Order of two Bloch levels at X in a tetragonal lattice with space group P4₁

A particle in the infinite continuum has H = −∇² + V, with

V = 0.4 C₁ + 0.3 C₂
C₁ = sin x sin z − sin y cos z
C₂ = sin(x + y) cos z − sin(x − y) sin z

The coordinates are the phases bᵢ·r of the cell's reciprocal basis, so ∇² = ∂x² + ∂y² + 0.75∂z², with energies in units of ħ²b₁²/2m. Reciprocal vectors G = (h, j, l) have integer entries, and |G|² = h² + j² + 0.75l².

At Bloch vector k = (1/2, 0, 0), sector A is odd under (x, y, z) → (−x, −y, z + π). Sector B is even under (−x, −y, z + π). Bound their lowest levels, E_A and E_B, and Δ = E_B − E_A.

Bounds are rounded outwards (lower ones down, upper ones up). Percentages, and bounds on Δ for this V, come from the printed numbers.

Term by term V ≥ −(0.4×2 + 0.3×2) = −1.4, and subdividing the cell proves V ≥ v = −0.806.

Sector A has symmetrized waves of kinetic energy 0.25, 1, 1, …, of which 17 are needed.

function | kinetic energy t | mean square
f₁ = sin(x/2) | 0.25 | 1/2
f₂ = cos(x/2) sin z | 1 | 1/4
f₃ = cos(x/2 + y) cos z | 2 | 1/4
f₄ = cos(x/2 − y) cos z | 2 | 1/4
f₅ = cos(x/2 − y) sin z | 2 | 1/4
f₆ = cos(3x/2) sin z | 3 | 1/4
f₇ = sin(x/2) cos 2z | 3.25 | 1/4
f₈ = cos(3x/2 + y) cos z | 4 | 1/4
f₉ = cos(3x/2 − y) sin z | 4 | 1/4
f₁₀ = sin(x/2 + 2y) | 4.25 | 1/2
f₁₁ = sin(x/2 − y) sin 2z | 4.25 | 1/4
f₁₂ = sin(3x/2) sin 2z | 5.25 | 1/4
f₁₃ = sin(3x/2 + 2y) | 6.25 | 1/2
f₁₄ = sin(3x/2 + y) sin 2z | 6.25 | 1/4
f₁₅ = sin(x/2 + 2y) cos 2z | 7.25 | 1/4
f₁₆ = sin(x/2 − 2y) sin 2z | 7.25 | 1/4
f₁₇ = sin(3x/2 + 2y) cos 2z | 9.25 | 1/4

C₁f₁ = (1/2) f₂ + (1/2) f₃ − (1/2) f₄ − (1/2) f₆
C₂f₁ = (1/2) f₃ − (1/2) f₅ − (1/2) f₈ + (1/2) f₉
Vf₁ = 0.2 f₂ + 0.35 f₃ − 0.2 f₄ − 0.15 f₅ − 0.2 f₆ − 0.15 f₈ + 0.15 f₉
C₁f₃ = (1/4) f₁ + (1/4) f₇ − (1/4) f₁₀ + (1/4) f₁₁ + (1/4) f₁₄ − (1/4) f₁₅
C₂f₃ = (1/4) f₁ + (1/4) f₇ − (1/4) f₁₂ + (1/4) f₁₃ − (1/4) f₁₆ + (1/4) f₁₇
Vf₃ = 0.175 f₁ + 0.175 f₇ − 0.1 f₁₀ + 0.1 f₁₁ − 0.075 f₁₂ + 0.075 f₁₃ + 0.1 f₁₄ − 0.1 f₁₅ − 0.075 f₁₆ + 0.075 f₁₇

So f₁ has energy θ = 0.25, and squared couplings (after normalization) w₂ = 0.2²/2 = 0.02, w₃ = 0.35²/2 = 0.06125, w₄ = 0.2²/2 = 0.02, w₅ = 0.15²/2 = 0.01125, w₆ = 0.2²/2 = 0.02, w₈ = 0.15²/2 = 0.01125 and w₉ = 0.15²/2 = 0.01125. Orthogonal to f₁ and f₃, H ≥ t + v ≥ 1 − 0.806 = 0.194. So E = 0.042 is a lower bound if the Schur complement of H − E on f₁ and f₃ is nonnegative. Each other function lowers that by at most the product of its couplings over t + v − E, which leaves 1/2 × [[a, b], [b, c]], with
a = 0.208 − 0.02/0.152 − 0.03125/1.152 − 0.02/2.152 − 0.0225/3.152 ≥ 0.0328
c = 0.979 − 0.0153125/2.402 − 0.015/3.402 − 0.0028125/4.402 − 0.010625/5.402 − 0.0078125/6.402 − 0.0028125/8.402 ≥ 0.964
b = 0.175
As a > 0 and ac ≥ b², E_A ≥ 0.042. From above, f₁ + u f₃ has energy (0.25 + 0.35 u + u²)/(1 + 0.5 u²), and u = −0.2 gives E_A ≤ 0.216.

Sector B starts at t = 0.25, 1, 1, …, of which 18 are needed.

function | t | mean square
g₁ = cos(x/2) | 0.25 | 1/2
g₂ = sin(x/2) sin z | 1 | 1/4
g₃ = cos(x/2 − y) | 1.25 | 1/2
g₄ = sin(x/2 + y) cos z | 2 | 1/4
g₅ = sin(x/2 − y) sin z | 2 | 1/4
g₆ = sin(x/2 − y) cos z | 2 | 1/4
g₇ = cos(3x/2) | 2.25 | 1/2
g₈ = sin(3x/2) sin z | 3 | 1/4
g₉ = cos(3x/2 − y) | 3.25 | 1/2
g₁₀ = cos(x/2) cos 2z | 3.25 | 1/4
g₁₁ = sin(3x/2 + y) cos z | 4 | 1/4
g₁₂ = sin(3x/2 − y) sin z | 4 | 1/4
g₁₃ = cos(x/2 + y) sin 2z | 4.25 | 1/4
g₁₄ = cos(x/2 − y) cos 2z | 4.25 | 1/4
g₁₅ = cos(x/2 − y) sin 2z | 4.25 | 1/4
g₁₆ = cos(3x/2) cos 2z | 5.25 | 1/4
g₁₇ = cos(3x/2 + y) sin 2z | 6.25 | 1/4
g₁₈ = cos(3x/2 − y) cos 2z | 6.25 | 1/4

C₁g₁ = (1/2) g₂ − (1/2) g₄ + (1/2) g₆ + (1/2) g₈
C₂g₁ = (1/2) g₄ − (1/2) g₅ + (1/2) g₁₁ − (1/2) g₁₂
Vg₁ = 0.2 g₂ − 0.05 g₄ − 0.15 g₅ + 0.2 g₆ + 0.2 g₈ + 0.15 g₁₁ − 0.15 g₁₂
C₁g₂ = (1/4) g₁ − (1/4) g₇ − (1/4) g₁₀ + (1/4) g₁₃ − (1/4) g₁₅ + (1/4) g₁₆
C₂g₂ = −(1/4) g₃ + (1/4) g₉ + (1/4) g₁₃ + (1/4) g₁₄ − (1/4) g₁₇ − (1/4) g₁₈
Vg₂ = 0.1 g₁ − 0.075 g₃ − 0.1 g₇ + 0.075 g₉ − 0.1 g₁₀ + 0.175 g₁₃ + 0.075 g₁₄ − 0.1 g₁₅ + 0.1 g₁₆ − 0.075 g₁₇ − 0.075 g₁₈

Here θ = 0.25, and w₂ = 0.2²/2 = 0.02, w₄ = 0.05²/2 = 0.00125, w₅ = 0.15²/2 = 0.01125, w₆ = 0.2²/2 = 0.02, w₈ = 0.2²/2 = 0.02, w₁₁ = 0.15²/2 = 0.01125 and w₁₂ = 0.15²/2 = 0.01125. Keeping g₁ and g₂, with E = 0.173 below 1 − 0.806:
a = 0.077 − 0.0325/1.021 − 0.02/2.021 − 0.0225/3.021 ≥ 0.0278
c = 0.4135 − 0.005625/0.271 − 0.01/1.271 − 0.010625/2.271 − 0.023125/3.271 − 0.005/4.271 − 0.005625/5.271 ≥ 0.3708
b = 0.1
As a > 0 and ac ≥ b², E_B ≥ 0.173. From above, g₁ + u g₂ has energy (0.25 + 0.2 u + 0.5 u²)/(1 + 0.5 u²), and u = −0.26 gives E_B ≤ 0.225.

So far −0.043 ≤ Δ ≤ 0.183, which leaves the order open. Now let P project on a sector's n functions of least kinetic energy, listed above or not. Ritz's upper bound ignores the rest. Schur's lower bound keeps the couplings to them, but lowers V to −0.806 among them. Aronszajn's lowers W = V + 0.806 ≥ 0 to WP(PWP)⁻¹PW, and also bounds the second level, which Temple's inequality needs.

sector | n | Ritz (upper) | Schur | Aronszajn | Temple | (upper − best lower)/splitting | time
A | 1 | 0.25 | 0.03 | 0.06 | no bound | 615% | 2 ms
A | 3 | 0.225 | 0.121 | 0.133 | −0.427 | 298% | 2 ms
A | 9 | 0.175 | 0.156 | 0.157 | 0.107 | 58% | 3 ms
A | 20 | 0.1620 | 0.1604 | 0.1605 | 0.1531 | 4.9% | 4 ms
A | 47 | 0.16086 | 0.16066 | 0.16066 | 0.15907 | 0.65% | 7 ms
A | 106 | 0.1606854 | 0.1606840 | 0.1606840 | 0.1606622 | 0.0045% | 21 ms
A | 239 | 0.16068411 | 0.16068410 | 0.16068410 | 0.16068404 | 3.2×10⁻⁵% | 90 ms
B | 1 | 0.25 | 0.05 | 0.07 | no bound | 583% | 4 ms
B | 3 | 0.225 | 0.173 | 0.177 | −0.195 | 155% | 4 ms
B | 9 | 0.207 | 0.186 | 0.187 | 0.123 | 65% | 4 ms
B | 20 | 0.19242 | 0.19138 | 0.19142 | 0.18576 | 3.2% | 7 ms
B | 47 | 0.191639 | 0.191562 | 0.191564 | 0.190685 | 0.24% | 11 ms
B | 106 | 0.19157078 | 0.19156978 | 0.19156978 | 0.19154983 | 0.0032% | 35 ms
B | 239 | 0.19156984 | 0.19156983 | 0.19156983 | 0.19156979 | 3.2×10⁻⁵% | 0.1 s

Hence 0.03088572 ≤ Δ ≤ 0.03088574, and A is lower. Among all the levels at this k (uncertified), E_A is band 1 and E_B is band 2.

First-order perturbation theory gives Δ = 0, missing the splitting. Second order gives 0.25 − 0.02/0.75 − 0.0925/1.75 − 0.02/2.75 − 0.0225/3.75 ≈ 0.157203 for A, which is provably too low, by about 11% of |Δ|. For B it gives 0.25 − 0.02/0.75 − 0.0325/1.75 − 0.02/2.75 − 0.0225/3.75 ≈ 0.191489, which is provably too low, by about 0.26% of |Δ|.

With λV in place of V, the two unrounded second-order sums predict Δ ≈ 0.03429 λ².

λ | predicted | certified Δ
−1 | 0.0343 | [0.0308, 0.0309]
0.25 | 0.00214 | [0.00212, 0.00213]
0.5 | 0.00857 | [0.00834, 0.00835]
1 | 0.0343 | [0.0308, 0.0309]
2 | 0.137 | [0.0951, 0.0952]
4 | 0.549 | [0.193, 0.194]